Using the spin of an open shell in a 2-RDM bound: 6 electrons in 6 orbitals of triplet methylenecyclobutane

Triplet methylenecyclobutane (C₅H₈, SMILES C=C1CCC1, with its heavy atoms numbered from the left). Its heavy atoms lie in the yz plane. Bond lengths in Å: C2–C3 1.51; C1–H6 1.08. We keep 6 electrons in 6 localized ROHF/6-31G* orbitals of the triplet, and freeze the other 32. Filled in the mean field: 1 = σ(C2–C3), 2 = σ(C1–H6). Half filled: 3 = py(C1), 4 = px(C2). Empty: 5 = σ*(C1–H6), 6 = σ*(C2–C3).

H = Σ h_pq E_pq + ½ Σ (pq|rs)(E_pq E_rs − δ_qr E_ps), where E_pq = a_p†a_q + b_p†b_q, and a and b annihilate up and down electrons. Our bounds are for this finite model, defined by these rounded integrals, with h_pq = h_qp, (pq|rs) = (qp|rs) = (rs|pq) and all others zero. Repulsion integrals under 6 were replaced by their mean field. All energies are in millihartree.
h11 = −2558, h22 = −2527, h33 = −2074, h44 = −2019, h55 = −1610, h66 = −1589, h12 = 6, h13 = 39, h16 = −207, h24 = −35, h25 = −189, h36 = −15, h45 = 9, h56 = 3
(11|11) = 695, (11|22) = 226, (11|33) = 275, (11|44) = 453, (11|55) = 231, (11|66) = 630, (22|22) = 689, (22|33) = 462, (22|44) = 271, (22|55) = 636, (22|66) = 230, (33|33) = 524, (33|44) = 301, (33|55) = 457, (33|66) = 277, (44|44) = 506, (44|55) = 275, (44|66) = 451, (55|55) = 638, (55|66) = 235, (66|66) = 624
(13|13) = 16, (14|14) = 34, (16|16) = 148, (23|23) = 39, (24|24) = 14, (25|25) = 152, (35|35) = 25, (36|36) = 15, (45|45) = 14, (46|46) = 26
(11|13) = 56, (11|16) = 20, (11|24) = 30, (11|25) = 26, (11|36) = −36, (11|45) = −39, (22|13) = −33, (22|16) = 30, (22|24) = −51, (22|25) = 13, (22|36) = 41, (22|45) = 37, (33|13) = −37, (33|16) = 34, (33|24) = −6, (33|25) = 103, (33|36) = 42, (33|45) = 7, (44|13) = 7, (44|16) = 102, (44|24) = 34, (44|25) = 29, (44|36) = −6, (44|45) = −39, (55|13) = −32, (55|16) = 32, (55|24) = −45, (55|36) = 41, (55|45) = 39, (66|13) = 47, (66|16) = 16, (66|24) = 29, (66|25) = 29, (66|36) = −36, (66|45) = −39
(13|16) = −18, (13|25) = −11, (13|36) = −12, (14|15) = −6, (14|46) = 27, (16|24) = 10, (16|25) = 7, (16|36) = 21, (16|45) = −13, (23|26) = 7, (23|35) = 27, (23|56) = 6, (24|25) = 18, (24|45) = −11, (25|36) = 14, (25|45) = −22

How cheaply can we narrow the window on the energy E of the lowest triplet, and how much comes from its spin alone? The variational 2-RDM (two-electron reduced density matrix) lower bound, or bootstrap, is a semidefinite program. Its unknowns are the one- and two-body moments (expectation values), and it minimizes ⟨H⟩ under conditions that the true state meets. The moments that it finds, the minimizer, need not be those of any state. They can be taken real, and averaged over spin rotations. For an open shell, averaging over rotations makes the program smaller but the bound weaker. We start with the sum rules ⟨N⟩ = 6, ⟨E_pq N⟩ = 6⟨E_pq⟩ and ⟨S²⟩ = 2, and with ⟨O†O⟩ ≥ 0 for every O that removes two electrons (the P condition), adds two (Q) or moves one (G). Our plan from the start is to take the state with Sz = S in place of the average over rotations. In the first step we compare that with some cheap conditions, and then we set a target for the gap. At each later step we try further conditions, going on to larger ones, up to a limit, if none gains much. We shortlist them by their results, and from that list keep the cheapest that meets the target, or else the cheapest that gains at least two thirds as much as the best.

For orbital 1, say, α1 = a1†a1, β1 = b1†b1, α1′ = 1 − α1, n1 = E11, m1 = 2 − n1, q1 = n1 − 1, S1 is its spin, and z1, s1 and d1 project on zero, single and double occupation. A configuration lists the number of electrons in each orbital. The upper bound comes from a trial state, here the lowest triplet eigenvector, at −8884.176. Its main configurations, with their weights rounded down, are 221100 98.1%, 201120 0.70%, 021102 0.61%, 211110 0.18%, 121101 0.17%, 211020 0.02%. Numbers are computed in floating point unless they are called proved. Proved bounds are rounded outwards. Unproved energies and gains can be off by 1 in their last digit, as we round them so that they add up. Working uses the printed numbers, an expectation value given without working uses the unrounded moments, and a 0 may be a small number rounded.

Step 1. P, Q and G give −8889.353, which leaves a gap of 5.177. We show a few of the moments, rounded, in units of 10⁻⁴. We mostly pick ones that differ a lot from the trial state's, or that a test below depends on.
moment | meaning | trial state | minimizer
m1m2 | holes in σ(C2–C3) times holes in σ(C1–H6) | 4 | 153
m2n5 | holes in σ(C1–H6) times electrons in σ*(C1–H6) | 314 | 398
m2n6 | holes in σ(C1–H6) times electrons in σ*(C2–C3) | 5 | 149
S1·S4 | spin correlation of σ(C2–C3) and px(C2) | −5 | 7
S2·S3 | spin correlation of σ(C1–H6) and py(C1) | −6 | 8
E63² | a pair from py(C1) to σ*(C2–C3) | −1 | −18
E32E53 | electrons from σ(C1–H6) to py(C1) and from py(C1) to σ*(C1–H6) | −515 | −816
Against the trial state, the minimizer changes the terms of H that move no electrons by +6.04. Among the others, it saves most on moving an electron from σ(C1–H6) to σ*(C1–H6) (−1.92), then an electron from σ(C2–C3) to σ*(C2–C3) (−1.82), then a pair from σ(C1–H6) to σ*(C1–H6) (−1.60).

In this step we search separately for inequalities that involve the total spin, and reserve up to two numbered tests for them, even if other kinds of test promise more. To find the other numbered tests, we scan thousands of simple inequalities at the minimizer, and pick a few that it breaks, favouring short ones with a large estimated gain.

(1) Let T = S3 + S4, the spin of py(C1) and px(C2), and R = S − T. They must couple to spin 1, so T·S = ½(S² + T² − R²) is 0 if T² = 0, and otherwise has these ranges: T² = ¾, −½ to 1; T² = 2, −1 to 2. So 2 + 4 T² − 5 T·S ≥ 0.
⟨T²⟩ = ⟨¾ s3 + ¾ s4 + 2 S3·S4⟩ = ¾(9987) + ¾(9987) + 2(2466) = 19912.5
⟨T·R⟩ = ⟨S1·S3 + S2·S3 + S3·S5 + S3·S6 + S1·S4 + S2·S4 + S4·S5 + S4·S6⟩ = 2 + 8 + 3 + 3 + 7 + 10 + 3 + 4 = 40
With T·S = T² + T·R, ⟨2 + 4 T² − 5 T·S⟩ = ⟨2 − T² − 5 T·R⟩ = 20000 − 19912.5 − 5(40) = −112.5, which is impossible. The trial state gives 100.

Erdahl's T2 condition is ⟨O†O + OO†⟩ ≥ 0 for any sum O of products of a creator followed by two annihilators. The three-body terms cancel.
(2) This tests the amplitude for moving an electron from σ(C1–H6) to σ*(C1–H6) with the T2 operators u = E32a5, v = E32a2 and w = E35a5, writing (u,v) for ⟨u†v + vu†⟩.
(u,u) = ⟨½ m2 + ½ n5 + ½ m2q3 − ½ m2n5 − ½ q3n5 − 2 S2·S3⟩ = ½(202) + ½(202) + ½(5) − ½(398) − ½(9) − 2(8) = −15, which is already impossible
(v,v) = ⟨½ − ½ m2 − ½ q3 + z2 + ½ m2q3⟩ = 5000 − ½(202) − ½(2) + 99 + ½(5) = 4999.5
(w,w) = ⟨½ + ½ q3 − ½ n5 + d5 − ½ q3n5⟩ = 5000 + ½(2) − ½(202) + 100 − ½(9) = 4995.5
(u,v) = ⟨−½ E52m2 − ½ E52q3 − ½ E32E53⟩ = −½(3) − ½(−6) − ½(−816) = 409.5
(u,w) = ⟨½ E52n5 + ½ E32E53⟩ = ½(4) + ½(−816) = −406
(v,w) = ⟨½ E52²⟩ = ½(−1780) = −890
For O = 13u − v + w, (O,O) = 169(−15) + 4999.5 + 4995.5 − 26(409.5) + 26(−406) − 2(−890) = −11963, which is impossible. The trial state gives 2635. Mixing in 11963/14598 ≈ 82% of the trial state would repair it, so alone it can close at most that much of the gap.

(3) An orbital that is empty or doubly occupied acts as a spin ½ (Anderson's pseudospin), which adding a pair flips. W = ¼[(n3 − 1)(n6 − 1) − (E36² + E63²)] is a product of the pseudospins of py(C1) and σ*(C2–C3). It is ¼ or −¾ if neither is singly occupied, and otherwise 0. So W ≤ ¼(1 − s3).
⟨¼(1 − s3) − W⟩ = ⟨¼ + ¼ q3 − ¼ s3 − ¼ q3n6 + ½ E63²⟩ = 2500 + ¼(2) − ¼(9987) − ¼(8) + ½(−18) = −7.25, which is impossible. The trial state gives 1.9. So alone it can close at most 7.25/9.15 ≈ 79% of the gap.

T1 is like T2, but for products of three annihilators. T2′ extends T2 by letting each of its two squares add its own single annihilators, on any of the same orbitals, to O. Braces limit O to some orbitals. Three sets in braces give the orbitals for each of O's three factors. We can ask that a few orbitals have a positive reduced density matrix, with only the electron numbers and spins that the other orbitals can complete. Its higher moments are new unknowns, shared with any other condition on those orbitals.
A condition's cost is its number of Lagrange multipliers: one for an equation or inequality, and r(r + 1)/2 for each spin block with r rows, which makes 2034 for P, Q and G. Its least eigenvalue is that of its matrix at the current minimizer, in the moments' units, with a row for each distinct product of operators. Its gain is the rise in the bound when we add it and solve again. A density matrix has a row for each allowed state. Higher moments are chosen to make the least eigenvalue as large as possible, even where kept conditions share them.
Instead of averaging over rotations, we can take the member |ψ⟩ of the multiplet with Sz = S. Its up and down moments are then separate unknowns, the sum rules say that N↑ − 4, N↓ − 2 and S₊ = Σ a_p†b_p annihilate it, and each block has one change in Sz instead of one spin.
To search for good orbitals for a type of condition, we estimate the gains of many choices, solve with up to three of the most promising, and list the best. Other candidates may just take the orbitals of a numbered test. In all we solve with 16 conditions, and list 9.
condition | cost | least eigenvalue | gain
(2) alone | 1 | – | 0.376
(3) alone | 1 | – | 0.015
(1) for every choice of orbitals | 15 | – | 0.134
density matrix of {2,3,5} | 103 | −4.8 | 1.476
T1 on {2,3,5,6} | 220 | −47 | 1.409
T2 on {2,3,5} | 423 | −60 | 1.367
T2′ on {2,3,5} | 606 | −60 | 1.389
T1 on {1,5,6}{1,2,3,4}{3,4,5,6} | 1786 | −57 | 3.296
P, Q and G for Sz = S | 5772 | – | 4.679
Taking Sz = S gains most in this table, but we put a low cap on the others' cost. Adding all of T1 instead would gain 4.264 at a cost of 2695. As planned, we take Sz = S from now on, and the gap falls to 0.498. We set a target of 0.05.

Step 2. The unit is now 10⁻⁵.
moment | meaning | trial state | minimizer
m2n5 | holes in σ(C1–H6) times electrons in σ*(C1–H6) | 3137 | 3194
m2n6 | holes in σ(C1–H6) times electrons in σ*(C2–C3) | 48 | 689
α3 − β3 | spin density of py(C1) | 99608 | 99572
α4 − β4 | spin density of px(C2) | 99635 | 99600
E61 | an electron from σ(C2–C3) to σ*(C2–C3) | −292 | −283

(4) This tests the amplitude for moving an electron from σ(C1–H6) to σ*(C1–H6) with the T1 operators u = a2b3a5, v = a3b3a6 and w = a2b2a3.
(u,u) = ⟨α2β3α5 + α2′β3′α5′⟩ = ⟨α2′ − α2′β3 − α2′α5 + β3α5⟩ = 762 − 38 − 761 + 180 = 143
(v,v) = ⟨α3β3α6 + α3′β3′α6′⟩ = ⟨1 − α3 − β3 − α6 + α3β3 + α3α6 + β3α6⟩ = 100000 − 99788 − 216 − 865 + 22 + 743 + 123 = 19
(w,w) = ⟨α2β2α3 + α2′β2′α3′⟩ = ⟨α3 + α2′β2′ − α2′α3 − β2′α3⟩ = 99788 + 737 − 730 − 810 = 98985
(u,v) = ⟨a3†a6†a5a2⟩ = −9
(u,w) = ⟨a5†b3†b2a3⟩ = −3923
(v,w) = ⟨−a6†b3†b2a2⟩ = 807
For O = 20u − 11v + w, (O,O) = 400(143) + 121(19) + 98985 − 440(−9) + 40(−3923) − 22(807) = −12230, which is impossible. The trial state gives 6508. So alone it can close at most 12230/18738 ≈ 65% of the gap.

Spin-resolved P, Q and G count only the part of O|ψ⟩ whose spin equals its Sz = M ≥ 0. With O′ = [S₊, O] and O″ = [S₊, O′], its squared norm is ⟨O†O⟩ − ⟨O′†O′⟩/(2M + 2) + ⟨O″†O″⟩/(2(2M + 2)(2M + 3)).
We solve with 15 conditions, and list 10.
condition | cost | least eigenvalue | gain
(4) alone | 1 | – | 0.008
T2 on {2,4} | 116 | −1.7 | 0.000
density matrix of {1,3,6} | 205 | – | 0.033
density matrices of all pairs | 390 | – | 0.001
T1 on {2,4}{4,5}{2,3,5} | 400 | −25 | 0.034
T1 on {1,3,4,6} | 620 | −20 | 0.038
spin-resolved Q | 906 | −19 | 0.009
spin-resolved P | 906 | −19 | 0.011
T2 on {2,4,5}†{3,6}{1,3,6} | 1212 | −53 | 0.160
spin-resolved G | 3960 | −97 | 0.078
We keep T2 on {2,4,5}†{3,6}{1,3,6}, and the gap falls to 0.338.

Step 3.
moment | meaning | trial state | minimizer
m1n5 | holes in σ(C2–C3) times electrons in σ*(C1–H6) | 47 | 503
m2n5 | holes in σ(C1–H6) times electrons in σ*(C1–H6) | 3137 | 3173
α3 − β3 | spin density of py(C1) | 99608 | 99589
α4 − β4 | spin density of px(C2) | 99635 | 99614
E61E54 | electrons from σ(C2–C3) to σ*(C2–C3) and from px(C2) to σ*(C1–H6) | 1314 | 1788

(5) This tests the amplitude for moving two electrons from px(C2) to σ(C1–H6) and σ*(C1–H6) with the T1 operators u = b2a5b5 and v = a4b4b5.
(u,u) = ⟨β2α5β5 + β2′α5′β5′⟩ = ⟨β2′ − β2′α5 − β2′β5 + α5β5⟩ = 971 − 931 − 765 + 738 = 13
(v,v) = ⟨α4β4β5 + α4′β4′β5′⟩ = ⟨1 − α4 − β4 − β5 + α4β4 + α4β5 + β4β5⟩ = 100000 − 99807 − 194 − 765 + 30 + 721 + 13 = −2, which is already impossible
(u,v) = ⟨−a5†b2†b4a4⟩ = 11
For O = u − v, (O,O) = 13 + (−2) − 2(11) = −11, which is impossible. The trial state gives 5.8.

We solve with 18 conditions, and list 12.
condition | cost | least eigenvalue | gain
T1 on {5}{2,4}{4,5} | 44 | −14 | 0.007
T2 on {2,4} | 116 | −4.8 | 0.001
density matrix of {1,3,6} | 205 | – | 0.041
density matrix of {2,4,5} | 205 | – | 0.035
T1 on {2,6}{3,5}{2,3,6} | 362 | −34 | 0.019
T1 on {2,3,4,5} | 620 | −15 | 0.023
spin-resolved P | 906 | −1.9 | 0.002
spin-resolved Q | 906 | −2.8 | 0.003
T2 on {1,3,6}†{2,4}{2,4,5} | 1212 | −50 | 0.030
T1 on {1,2,4,5,6} | 2660 | −61 | 0.106
T2 on {1,2,3,5,6}†{2,3}{2,3,5} | 3320 | −62 | 0.019
spin-resolved G | 3960 | −30 | 0.024
We keep T1 on {1,2,4,5,6}, and the gap falls to 0.232.

Step 4.
moment | meaning | trial state | minimizer
m2n5 | holes in σ(C1–H6) times electrons in σ*(C1–H6) | 3137 | 3166
m2n6 | holes in σ(C1–H6) times electrons in σ*(C2–C3) | 48 | 410
α3 − β3 | spin density of py(C1) | 99608 | 99593
α4 − β4 | spin density of px(C2) | 99635 | 99615
E52E63 | electrons from σ(C1–H6) to σ*(C1–H6) and from py(C1) to σ*(C2–C3) | −1431 | −1785
Against the trial state, the minimizer changes the terms of H that move no electrons by +0.341. Among the others, it saves most on moving two electrons from σ(C1–H6) and py(C1) to σ*(C1–H6) and σ*(C2–C3) (−0.099), then an electron from σ(C2–C3) to σ*(C2–C3) (−0.077), then two electrons from σ(C1–H6) to py(C1) and σ*(C2–C3) (−0.072).

(6) This tests the amplitude for moving an electron from σ(C1–H6) to px(C2) with the T1 operators u = a2a5b5, v = a3b5a6, w = a2b3a6 and x = a4a5b5.
(u,u) = ⟨α2α5β5 + α2′α5′β5′⟩ = ⟨α2′ − α2′α5 − α2′β5 + α5β5⟩ = 27
(v,v) = ⟨α3β5α6 + α3′β5′α6′⟩ = ⟨1 − α3 − β5 − α6 + α3β5 + α3α6 + β5α6⟩ = 193
(w,w) = ⟨α2β3α6 + α2′β3′α6′⟩ = ⟨α2′ − α2′β3 − α2′α6 + β3α6⟩ = 731
(x,x) = ⟨α4α5β5 + α4′α5′β5′⟩ = ⟨1 − α4 − α5 − β5 + α4α5 + α4β5 + α5β5⟩ = 810
(u,v) = ⟨−a3†a6†a5a2⟩ = 14
(u,w) = ⟨−a5†b5†b3a6⟩ = −73
(u,x) = ⟨−a4†a2 + a4†a2α5 + a4†a2β5⟩ = 138
(v,w) = ⟨a3†b5†b3a2⟩ = −319
(v,x) = ⟨−a3†a6†a5a4⟩ = 16
(w,x) = 0
For O = 10u + 3v + 2w − 2x, (O,O) = 100(27) + 9(193) + 4(731) + 4(810) + 60(14) + 40(−73) − 40(138) + 12(−319) − 12(16) − 8(0) = −1019, which is impossible. The trial state gives 859. So alone it can close at most 1019/1878 ≈ 54% of the gap.

We solve with 11 conditions, and list 9.
condition | cost | least eigenvalue | gain
(6) alone | 1 | – | 0.005
(6) with any coefficients | 10 | −9.2 | 0.006
density matrix of {1,3,6} | 205 | – | 0.045
spin-resolved P | 906 | −2.4 | 0.001
spin-resolved Q | 906 | −1.4 | 0.002
T2 on {2,5,6}†{2,3}{2,5} | 1020 | −17 | 0.010
T2 on {1,3,6} | 1422 | −13 | 0.021
T1 on {1,2,3,5,6} | 2660 | −28 | 0.076
spin-resolved G | 3960 | −29 | 0.026
We keep T1 on {1,2,3,5,6}, and the gap falls to 0.156.

Step 5.
moment | meaning | trial state | minimizer
m1m2 | holes in σ(C2–C3) times holes in σ(C1–H6) | 41 | 285
m1n6 | holes in σ(C2–C3) times electrons in σ*(C2–C3) | 2753 | 2775
α3 − β3 | spin density of py(C1) | 99608 | 99585
α4 − β4 | spin density of px(C2) | 99635 | 99613
E61 | an electron from σ(C2–C3) to σ*(C2–C3) | −292 | −282

(7) This tests the amplitude for moving an electron from σ(C2–C3) to σ*(C2–C3) with the T1 operators u = a1b4b6, v = a3b3b4, w = b1b4a6 and x = a1b1b4.
(u,u) = ⟨α1β4β6 + α1′β4′β6′⟩ = ⟨α1′ − α1′β4 − α1′β6 + β4β6⟩ = 33
(v,v) = ⟨α3β3β4 + α3′β3′β4′⟩ = ⟨1 − α3 − β3 − β4 + α3β3 + α3β4 + β3β4⟩ = 22
(w,w) = ⟨β1β4α6 + β1′β4′α6′⟩ = ⟨β1′ − β1′β4 − β1′α6 + β4α6⟩ = 35
(x,x) = ⟨α1β1β4 + α1′β1′β4′⟩ = ⟨β4 + α1′β1′ − α1′β4 − β1′β4⟩ = 677
(u,v) = ⟨−a1†b6†b3a3⟩ = −21
(u,w) = ⟨−a1†b6†b1a6⟩ = −1
(u,x) = ⟨b6†b1α1′ − b6†b1β4⟩ = −70
(v,w) = ⟨a6†b1†b3a3⟩ = −7
(v,x) = ⟨a3†b3†b1a1⟩ = 0
(w,x) = ⟨−a6†a1β1′ + a6†a1β4⟩ = −93
For O = 5u + 5v + 4w + x, (O,O) = 25(33) + 25(22) + 16(35) + 677 + 50(−21) + 40(−1) + 10(−70) + 40(−7) + 10(0) + 8(−93) = −202, which is impossible. The trial state gives 101. So alone it can close at most 202/303 ≈ 67% of the gap.

We solve with 16 conditions, and list 12.
condition | cost | least eigenvalue | gain
(7) alone | 1 | – | 0.003
T1 on {4}{1,3}{1,3,6} | 144 | −4.2 | 0.006
density matrix of {1,3,6} | 205 | – | 0.016
density matrices of all pairs | 390 | – | 0.000
spin-resolved P | 906 | −1.6 | 0.001
spin-resolved Q | 906 | −1.0 | 0.001
T2 on {1,3,6} | 1422 | −3.2 | 0.002
T2′ on {2,4,5} | 1896 | −5.3 | 0.007
T2 on {3,4,6}†{2,3}{2,3,4,5} | 2892 | −5.4 | 0.001
spin-resolved G | 3960 | −36 | 0.014
T2 on {1,3,5,6}†{2,4,5}{2,3,4,5} | 7740 | −12 | 0.019
all of T1 | 8610 | −18 | 0.117
The last addition has cut the gain of T2 on {1,3,6} from 0.021 to 0.002. We keep all of T1, and the gap falls to 0.039.

That meets the target. All three spin-resolved conditions, in place of our additions, would leave 0.412. Leaving out each addition in turn would lose 0.000, 0.000, 0.000 and 0.117. So T1 on {1,2,4,5,6}, the costliest that the target can spare, could now be dropped, which would save 2660 and leave a gap of 0.039. For comparison, P, Q and G for Sz = S would leave 0.002 with all of T2′ at a cost of 109632.

For the conditions that we kept, the Lagrange multipliers write H as a constant plus terms with nonnegative expectation values (a sum-of-squares certificate, too long to print). Rounding them and the trial state, checking in exact arithmetic and rounding the result outwards proves −8884.215 ≤ E ≤ −8884.175.
Evaluating the certificate in the trial state shows where the remaining gap is, rounded so as to add up: 0.002 in Q, 0.017 in G and 0.020 in all of T1. The other conditions have under 0.001 each.